The transverse-field Ising model on a ring of 10 with third-neighbour bonds, at Γ = 4

With Pauli matrices on 10 sites, H = C − Γ Σ Xᵢ and C = Σ J ZᵢZⱼ over 20 bonds:
J = 1 on 1–4, 1–8, 2–5, 2–9, 3–6, 3–10, 4–7, 5–8, 6–9, 7–10
J = −1 on 1–2, 1–10, 2–3, 3–4, 4–5, 5–6, 6–7, 7–8, 8–9, 9–10
Bound the lowest energy E₀.

Bounds are rounded outwards (lower ones down, upper ones up), and the values g(b) are rounded down before they are summed. Errors come from the printed bounds.

C is least, −8, in 100 configurations, such as {1,2,3,4} down, which frustrates 1–4, 1–10, 4–5, 5–8, 6–9, 7–10. So −8 − 10×4 = −48 ≤ E₀ ≤ −40, the energy with every X = 1. Give each site half of its bonds' energy, of size at most ½Σ|J|. Xᵢ anticommutes with that, so E₀ ≥ −10×√(4² + 2²) ≥ −44.722. That ignores frustration. Sharing out only 0.85C, and bounding the rest by C's minimum, E₀ ≥ −0.15×8 − 10×√(4² + 1.7²) ≥ −44.663.

No off-diagonal element is positive, so E₀ ≥ min Hψ/ψ over configurations, for any ψ > 0 (Barta). Take ψ = r^(C/2) with r = 0.886. If flipping site i raises C by 2bᵢ, then Hψ/ψ = Σ g(bᵢ) with g(b) = −b/2 − 4×0.886ᵇ, which is at least −4.465 at b = 4, −4.14 at 2, −4 at 0, −4.096 at −2, −4.492 at −4. The worst configuration at each value of C:
C | configurations | down spins of the worst | Hψ/ψ
−8 | 100 | {1,2,3,4} | 2g(4) + 4g(2) + 4g(0) ≥ −41.49
−4 | 240 | {1,2,3,6} | 2g(4) + 2g(2) + 4g(0) + 2g(−2) ≥ −41.402
0 | 344 | {1,2,4,5} | g(4) + 2g(2) + 4g(0) + 2g(−2) + g(−4) ≥ −41.429
4 | 240 | {1,3,4,6} | 2g(2) + 4g(0) + 2g(−2) + 2g(−4) ≥ −41.456
8 | 100 | {1,2,5,8} | 4g(0) + 4g(−2) + 2g(−4) ≥ −41.368
So Barta's bound is E₀ ≥ −41.49.

The eigenvector certifies −41.22569 ≤ E₀ ≤ −41.22568. It has mean X ≈ 0.97, and weight ≈ 0.23 on the 100 minima of C. Optimized Barta and Rayleigh bounds, with sizes counted after symmetry, and errors from that upper end relative to the 1.22568 that it gains below −40:
  log ψ ∝ C (1 parameter): −41.475 (20%) and −41.2218 (0.32%)
  a weight per bond (2 parameters): −41.475 (20%) and −41.2218 (0.32%)
  + ZᵢZⱼ at distance 2 (4 parameters): −41.285 (4.8%) and −41.22562 (<0.01%)
  + all ZᵢZⱼ (5 parameters): −41.285 (4.8%) and −41.22562 (<0.01%)
  + any function of each bᵢ (7 parameters): −41.2315 (0.47%) and −41.22568 (<0.01%)
Minimizing ⟨H⟩ subject only to ⟨O†O⟩ ≥ 0 needs no enumeration. It gives −41.254 (2.3%; 16 moments) with O spanned by 1 and single Paulis, −41.254 (2.3%; 33 moments) with bond ZZ too and −41.22610 (0.034%; 195 moments, 0.3 s) with all bond strings.

The two simple lower bounds at other fields, each retuned, with wC shared out among the sites and the rest bounded by C's minimum:
Γ | w | anticommutation ≥ | r | Barta ≥ | E₀ ≤
0.25 | 0.05 | −10.30 | 0.48 | −9.26 | −9.07
1 | 0.2 | −17.18 | 0.685 | −14.32 | −13.88
3 | 0.65 | −35.50 | 0.8534 | −31.93 | −31.60
10 | 1 | −101.99 | 0.9515 | −100.61 | −100.49